Bounding an observable with 2-RDM conditions: 5 electrons in 6 orbitals of the radical cation of alane with its Al–H4 bond stretched to 4.00 Å

AlH₃⁺, the radical cation of alane (SMILES [AlH3]), with its Al–H4 bond stretched from 1.60 to 4.00 Å. It lies in the yz plane. Bond lengths in Å: Al–H2, Al–H3 1.60. We keep 5 electrons in 6 delocalized ROHF/6-31G orbitals of the doublet, named by their main parts, and freeze the other 10. Filled in the mean field: 1 = σ(Al–H2) + σ(Al–H3), 2 = σ(Al–H2) − σ(Al–H3). Half filled: 3 = s(H4). Empty: 4 = pz(Al), 5 = px(Al), 6 = σ*(Al–H2).

H = Σ h_pq E_pq + ½ Σ (pq|rs)(E_pq E_rs − δ_qr E_ps), where E_pq = a_p†a_q + b_p†b_q, and a and b annihilate up and down electrons. Our bounds are for this finite model, defined by these rounded integrals, with h_pq = h_qp, (pq|rs) = (qp|rs) = (rs|pq) and all others zero. Repulsion integrals under 3 were replaced by their mean field. All energies are in millihartree.
h11 = −1892, h22 = −1775, h33 = −1111, h44 = −1443, h55 = −1408, h66 = −1281, h13 = 7, h14 = 39, h16 = −19, h24 = 11, h26 = 38, h34 = −36, h46 = −24
(11|11) = 374, (11|22) = 368, (11|33) = 117, (11|44) = 291, (11|55) = 297, (11|66) = 353, (22|22) = 385, (22|33) = 114, (22|44) = 271, (22|55) = 272, (22|66) = 358, (33|33) = 621, (33|44) = 159, (33|55) = 128, (33|66) = 120, (44|44) = 335, (44|55) = 280, (44|66) = 286, (55|55) = 312, (55|66) = 275, (66|66) = 437
(12|12) = 136, (14|14) = 43, (15|15) = 42, (16|16) = 55, (24|24) = 17, (25|25) = 11, (26|26) = 74, (34|34) = 5, (45|45) = 22, (46|46) = 34, (56|56) = 20
(11|13) = −3, (11|14) = −24, (11|16) = 4, (11|24) = −5, (11|26) = −17, (11|34) = 9, (11|46) = 8, (22|13) = −3, (22|14) = −26, (22|16) = −23, (22|24) = −9, (22|26) = −32, (22|34) = 9, (22|46) = 20, (33|13) = 3, (33|14) = 19, (33|24) = 3, (33|26) = 9, (33|34) = −41, (33|36) = 9, (33|46) = −4, (44|12) = 18, (44|14) = 32, (44|16) = 16, (44|24) = 7, (44|26) = 11, (44|34) = 11, (44|46) = 10, (55|14) = 11, (55|16) = 28, (55|24) = 4, (55|26) = 15, (55|34) = 9, (66|12) = 95, (66|13) = −3, (66|14) = −31, (66|16) = −42, (66|24) = −29, (66|26) = −85, (66|34) = 9, (66|46) = 46
(12|14) = −6, (12|16) = −20, (12|24) = −20, (12|26) = −61, (12|46) = 45, (14|16) = 7, (14|24) = 11, (14|26) = 30, (14|46) = 4, (15|45) = 13, (15|56) = 22, (16|24) = 21, (16|26) = 45, (16|46) = −18, (24|26) = 22, (25|56) = 6, (26|46) = −28, (45|56) = 4

We want two-sided bounds on A = E42, the one-electron density matrix element between orbital 2 and pz(Al), in the lowest doublet. Which conditions matter for it? The variational 2-RDM (two-electron reduced density matrix) lower bound, or bootstrap, is a semidefinite program. Its unknowns are the one- and two-body moments (expectation values), and it minimizes ⟨H⟩ under conditions that the true state meets. The moments that it finds, the minimizer, need not be those of any state. They can be taken real, and averaged over spin rotations and the changes of orbitals' signs that leave H unchanged. For an open shell, averaging over rotations makes the program smaller but the bound weaker. We start with the sum rules ⟨N⟩ = 5, ⟨E_pq N⟩ = 5⟨E_pq⟩ and ⟨S²⟩ = ¾, and with ⟨O†O⟩ ≥ 0 for every O that removes two electrons (the P condition), adds two (Q) or moves one (G). To bound A, we minimize ⟨A⟩ or ⟨−A⟩ instead, with the ceiling ⟨H⟩ ≤ −6046.13, which is just above the energy of the trial state. At each step we try further conditions, going on to larger ones, up to a limit, if none gains much. We shortlist them by their results, and from that list keep the cheapest that narrows the range at least two thirds as much as the best. Tables also give the gain in the energy bound.

For orbital 1, say, α1 = a1†a1, β1 = b1†b1, α1′ = 1 − α1, n1 = E11, m1 = 2 − n1, q1 = n1 − 1, S1 is its spin, and z1 and s1 project on zero and single occupation. A configuration lists the number of electrons in each orbital. We compare with a trial state, here the lowest doublet eigenvector, at −6046.139. Its main configurations, with their weights rounded down, are 221000 97.3%, 111101 0.46%, 201002 0.46%, 111002 0.35%, 201101 0.29%, 021200 0.29%. Numbers are computed in floating point unless they are called proved. Proved bounds are rounded outwards. Unproved energies and gains can be off by 1 in their last digit, as we round them so that they add up. Working uses the printed numbers, an expectation value given without working uses the unrounded moments, and a 0 may be a small number rounded.

The trial state has ⟨A⟩ = 0.0380. Adding λA to H, made Hermitian, would change its energy by λ⟨A⟩ − ½χλ² to second order, with χ = 4.53 per hartree. So actual states with a small extra energy g can shift ⟨A⟩ by about √(2χg). P, Q and G bound the energy by −6047.271, which is g = 1.141 below the ceiling, and that suggests a range of ±0.1017. Diagonalizing H + λA for all λ shows that actual doublet states within that g shift it by −0.1024 and +0.1006 at most.

Step 1. The range is −0.0626 to 0.1398, a width of 0.2024. We always look at the end that is further from the trial state's value. Here that is the upper end, the minimizer of ⟨−A⟩. We show a few of the moments, rounded, in units of 10⁻⁴. We mostly pick ones that differ a lot from the trial state's, or that A or a test below depends on.
moment | meaning | trial state | minimizer
m2 | holes in orbital 2 | 268 | 454
z1 | orbital 1 empty | 74 | 88
q3n4 | excess electrons in s(H4) times electrons in pz(Al) | 0 | −28
S2·S3 | spin correlation of orbital 2 and s(H4) | 0 | −91
E42 | an electron from orbital 2 to pz(Al) | 380 | 1398
E41E62 | electrons from orbital 1 to pz(Al) and from orbital 2 to σ*(Al–H2) | −902 | −1170
E62E21 | electrons from orbital 2 to σ*(Al–H2) and from orbital 1 to orbital 2 | 19 | 110
Against the trial state, the minimizer changes the terms of H that move no electrons by +4.74. Among the others, it saves most on moving two electrons from orbitals 1 and 2 to pz(Al) and σ*(Al–H2) (−1.59), then an electron from orbital 1 to σ*(Al–H2) (−1.31), then a pair from orbital 1 to σ*(Al–H2) (−0.77).

In the first two steps we search separately for broken equations ⟨[H, E_pq]⟩ = 0, and may reserve a numbered test for one of them, even if other kinds of test promise more. To find the other numbered tests, we scan thousands of simple inequalities at the minimizer, and pick a few that it breaks, favouring short ones with a large estimated gain.

(1) An eigenstate's energy doesn't change to first order when pz(Al) is rotated into orbital 2, so ⟨[H, E24]⟩ = 0. We write out the commutator's largest terms, with the moments as plain numbers, and add the others last.
⟨[H, E24]⟩ = ⟨−236 E42 − 65 E41E62 − 78 E41E42 + 28 E62² − 43 E42E62 − 2 − 39 E61E42 + …⟩ = −236(0.1398) − 65(−0.117) − 78(−0.055) + 28(−0.1407) − 43(−0.0725) − 2 − 39(−0.0421) + 0.16 ≈ −22.12, which is impossible.

(2) W = 2 S1·S2 + S1·S4 vanishes unless orbital 1 has an unpaired electron. If only orbital 2 has one too, W ≥ −3/2, and if only 4 has, W ≥ −¾. If both have, W is ¾ in the quartet and −¾ ± ½√3 in the doublets. So, rounding down, W ≥ −(13/8) s1.
⟨(13/8) s1 + 2 S1·S2 + S1·S4⟩ = (13/8)(73) + 2(−61) + (−21) ≈ −24.4, which is impossible. The trial state gives 10.

(3) X = α3 + β3 + α4 − 1 takes integer values, so X(X − 1) ≥ 0.
⟨½X(X − 1)⟩ = ⟨1 − α3 − β3 − α4 + α3β3 + α3α4 + β3α4⟩ = 10000 − 4999 − 4999 − 170 + 2 + 83 + 73 = −10, which is impossible. The trial state gives 0.

Erdahl's T1 condition is ⟨O†O + OO†⟩ ≥ 0 for any sum O of products of three annihilators. The three-body terms cancel. T2 is like T1, but for products of a creator followed by two annihilators. T2′ extends T2 by letting each of its two squares add its own single annihilators, on any of the same orbitals, to O. Braces limit O to some orbitals. Three sets in braces give the orbitals for each of O's three factors. Doublet or quartet limits O to that spin. We can ask that a few orbitals have a positive reduced density matrix, with only the electron numbers and spins that the other orbitals can complete. Its higher moments are new unknowns, shared with any other condition on those orbitals. The Brillouin conditions are ⟨[H, E_pq]⟩ = 0, which holds in any eigenstate.
A condition's cost is its number of Lagrange multipliers: one for an equation or inequality, and r(r + 1)/2 for each spin block with r rows, which makes 2034 for P, Q and G.
To search for good orbitals for a type of condition, we estimate the gains of many choices for the end that we look at, solve with up to three of the most promising, and list the best for that end. Other candidates may just take the orbitals of a numbered test. In all we solve with 17 conditions, and list 10.
condition | cost | energy gain | least ⟨A⟩ | greatest ⟨A⟩ | width
(3) alone | 1 | 0.036 | −0.0615 | 0.1378 | 0.1993
(2) alone | 1 | 0.036 | −0.0618 | 0.1374 | 0.1992
(1) alone | 1 | 0.000 | 0.0006 | 0.0791 | 0.0785
density matrix of {3,4} | 15 | 0.040 | −0.0613 | 0.1377 | 0.1990
Brillouin conditions | 15 | 0.000 | 0.0163 | 0.0643 | 0.0480
T2 on {1,2,4}†{1}{4,6} | 99 | 0.118 | −0.0566 | 0.1336 | 0.1902
density matrix of {1,2,4} | 104 | 0.290 | −0.0491 | 0.1259 | 0.1750
doublet T1 on {2}{1,2,5}{2,4,5,6} | 120 | 0.169 | −0.0558 | 0.1306 | 0.1864
T1 on {1,2,4,6} | 220 | 0.372 | −0.0446 | 0.1219 | 0.1665
T2′ on {1,4,6}†{1}{2,4,6} | 396 | 0.455 | −0.0403 | 0.1169 | 0.1572
The Brillouin conditions close 0% of the energy gap, but 76% of the range. We keep (1) alone.

Step 2. We look at the upper end, the minimizer of ⟨−A⟩.
moment | meaning | trial state | minimizer
m2n4 | holes in orbital 2 times electrons in pz(Al) | 159 | 375
S2·S3 | spin correlation of orbital 2 and s(H4) | 0 | −146
E42 | an electron from orbital 2 to pz(Al) | 380 | 791
E41E42 | electrons from orbital 1 to pz(Al) and from orbital 2 to pz(Al) | −392 | −762
E41E62 | electrons from orbital 1 to pz(Al) and from orbital 2 to σ*(Al–H2) | −902 | −1364

(4) An eigenstate's energy doesn't change to first order when pz(Al) is rotated into σ*(Al–H2), so ⟨[H, E64]⟩ = 0.
⟨[H, E64]⟩ = ⟨352 E64 + 57 E42E62 + 34 E41E62 + 51 E41E42 − 51 E61E62 − 22 E62² − 87 E64m2 + …⟩ = 352(0.023) + 57(−0.0826) + 34(−0.1364) + 51(−0.0762) − 51(−0.0734) − 22(−0.1316) − 87(0.0298) + (−3.02) = −4.11, which is impossible.

(5) X = α1′ + α2′ + β2′ − α4 − β5 − α6 takes integer values, so X(X − 1) ≥ 0.
⟨½X(X − 1)⟩ = ⟨α4 + β5 + α6 + α1′α2′ + α1′β2′ − α1′α4 − α1′β5 − α1′α6 + α2′β2′ − α2′α4 − β2′α4 − α2′β5 − β2′β5 − α2′α6 − β2′α6 + α4β5 + α4α6 + β5α6⟩ = 172 + 35 + 156 + 27 + 85 − 85 − 34 − 61 + 97 − 92 − 95 − 25 − 25 − 118 − 94 + 10 + 13 + 14 = −20, which is impossible. The trial state gives 0.

The stability condition is ⟨[O†, [H, O]]⟩ ≥ 0 for every combination O of the E_pq, which keeps N and S and so can't lower the energy.
We solve with 14 conditions, and list 8.
condition | cost | energy gain | least ⟨A⟩ | greatest ⟨A⟩ | width
(5) alone | 1 | 0.130 | 0.0024 | 0.0758 | 0.0734
(4) alone | 1 | 0.000 | 0.0094 | 0.0693 | 0.0599
T1 on {3}{3}{4,6} | 3 | 0.060 | 0.0012 | 0.0772 | 0.0760
Brillouin conditions | 15 | 0.000 | 0.0163 | 0.0643 | 0.0480
quartet T1 on {1,2,4,5,6} | 55 | 0.015 | 0.0008 | 0.0788 | 0.0780
density matrix of {1,2,6} | 104 | 0.644 | 0.0137 | 0.0654 | 0.0517
T2′ on {1,4,6}†{1}{2,4,6} | 396 | 0.455 | 0.0087 | 0.0693 | 0.0606
stability condition | 666 | 0.000 | 0.0006 | 0.0791 | 0.0785
We keep the Brillouin conditions.

Step 3. We look at the upper end, the minimizer of ⟨−A⟩.
moment | meaning | trial state | minimizer
m2q3 | holes in orbital 2 times excess electrons in s(H4) | 0 | −42
S1·S2 | spin correlation of orbital 1 and orbital 2 | −66 | −108
S2·S3 | spin correlation of orbital 2 and s(H4) | 0 | −147
E42 | an electron from orbital 2 to pz(Al) | 380 | 643
E41E62 | electrons from orbital 1 to pz(Al) and from orbital 2 to σ*(Al–H2) | −902 | −1448

(6) An orbital that is empty or doubly occupied acts as a spin ½ (Anderson's pseudospin), which adding a pair flips. W = ¼[(n2 − 1)(n3 − 1) − (E23² + E32²)] is a product of the pseudospins of orbital 2 and s(H4). It is ¼ or −¾ if neither is singly occupied, and otherwise 0. So W ≤ ¼(1 − s3).
⟨¼(1 − s3) − W⟩ = ⟨¼ − ¼ q3 − ¼ s3 + ¼ m2q3 + ½ E32²⟩ = 2500 − ¼(−4) − ¼(9994) + ¼(−42) + ½(1) = −7.5, which is impossible. The trial state gives 0.

(7) The spin of orbital 2 can couple to orbital 1 only while that holds one electron, and S1·S2 is −¾ in a singlet and ¼ in a triplet. So S1·S2 ≥ −¾ s1.
⟨¾ s1 + S1·S2⟩ = ¾(130) + (−108) = −10.5, which is impossible. The trial state gives 4.8.

We solve with 9 conditions, and list 6.
condition | cost | energy gain | least ⟨A⟩ | greatest ⟨A⟩ | width
(7) alone | 1 | 0.011 | 0.0163 | 0.0638 | 0.0475
(7) for every choice of orbitals | 30 | 0.011 | 0.0166 | 0.0638 | 0.0472
(6) for every choice of orbitals | 30 | 0.027 | 0.0166 | 0.0638 | 0.0472
T2′ on {1,2} | 81 | 0.070 | 0.0176 | 0.0636 | 0.0460
quartet T2 on {1,4,6}†{1,4,6}{2,4,6} | 171 | 0.597 | 0.0234 | 0.0559 | 0.0325
T2′ on {1,2,4,6}†{1,2}{1,2,6} | 898 | 0.710 | 0.0258 | 0.0543 | 0.0285
We keep quartet T2 on {1,4,6}†{1,4,6}{2,4,6}.

Step 4. We look at the upper end, the minimizer of ⟨−A⟩.
moment | meaning | trial state | minimizer
q3n6 | excess electrons in s(H4) times electrons in σ*(Al–H2) | 0 | −20
S2·S3 | spin correlation of orbital 2 and s(H4) | 0 | −93
E42 | an electron from orbital 2 to pz(Al) | 380 | 559
E64q3 | an electron from pz(Al) to σ*(Al–H2), times excess electrons in s(H4) | 0 | −15
E41E62 | electrons from orbital 1 to pz(Al) and from orbital 2 to σ*(Al–H2) | −902 | −1248

(8) W = ¼[(n3 − 1)(n6 − 1) − (E36² + E63²)] is a product of the pseudospins of s(H4) and σ*(Al–H2). It is ¼ or −¾ if neither is singly occupied, and otherwise 0. So W ≥ −¾(1 − s3).
⟨¾(1 − s3) + W⟩ = ⟨¾ − ¼ q3 − ¾ s3 + ¼ q3n6 − ½ E63²⟩ = 7500 − ¼(1) − ¾(9997) + ¼(−20) − ½(1) = −3.5, which is impossible. The trial state gives 0.1.

(9) This tests the amplitude for moving an electron from pz(Al) to σ*(Al–H2) with the T1 operators u = a3b3a4 and v = a3b3a6, writing (u,v) for ⟨u†v + vu†⟩.
(u,u) = ⟨α3β3α4 + α3′β3′α4′⟩ = ⟨1 − α3 − β3 − α4 + α3β3 + α3α4 + β3α4⟩ = 10000 − 5000 − 5000 − 135 + 2 + 65 + 62 = −6, which is already impossible
(v,v) = ⟨α3β3α6 + α3′β3′α6′⟩ = ⟨1 − α3 − β3 − α6 + α3β3 + α3α6 + β3α6⟩ = 10000 − 5000 − 5000 − 180 + 2 + 98 + 72 = −8, which is already impossible
(u,v) = ⟨−a6†a4 + a6†a4α3 + a6†a4β3⟩ = −123 + 73 + 43 = −7
For O = u + v, (O,O) = −6 + (−8) + 2(−7) = −28, which is impossible. The trial state gives 0.1.

A triangle inequality says that the probabilities of an occupation pattern on three spin orbitals and of its opposite have a nonnegative sum.
We solve with 16 conditions, and list 9.
condition | cost | energy gain | least ⟨A⟩ | greatest ⟨A⟩ | width
(9) with any coefficients | 3 | 0.032 | 0.0237 | 0.0552 | 0.0315
(8) for every choice of orbitals | 30 | 0.014 | 0.0234 | 0.0556 | 0.0322
density matrix of {3,4,6} | 104 | 0.051 | 0.0240 | 0.0549 | 0.0309
T2 on {1,2,4,6}†{1}{2,4,6} | 378 | 0.081 | 0.0241 | 0.0540 | 0.0299
T2′ on {1,4,6}†{1}{2,4,6} | 396 | 0.085 | 0.0242 | 0.0541 | 0.0299
all triangle inequalities | 440 | 0.043 | 0.0239 | 0.0551 | 0.0312
stability condition | 666 | 0.000 | 0.0234 | 0.0559 | 0.0325
density matrix of {1,2,4,6} | 846 | 0.402 | 0.0306 | 0.0467 | 0.0161
doublet T2 on {1,2,4,6}†{1,6}{1,2,4,6} | 1176 | 0.280 | 0.0273 | 0.0496 | 0.0223
We keep the density matrix of {1,2,4,6}.

For comparison, we add whole conditions to P, Q and G in place of ours.
condition | cost | energy gap | width | width with the Brillouin conditions too
all of T1 | 2695 | 0.309 | 0.1072 | 0.0239
all of T2′ | 30201 | 0.003 | 0.0203 | 0.0044

For the member of the multiplet with Sz = S, which S₊ annihilates, instead of the average over rotations, P, Q and G alone would cost 5772 and leave an energy gap of 0.814.

For the conditions that we kept, the Lagrange multipliers write A and −A as constants plus terms with nonnegative expectation values (sum-of-squares certificates, too long to print). Rounding them and the trial state, checking in exact arithmetic and rounding the result outwards proves 0.0306 ≤ ⟨A⟩ ≤ 0.0467.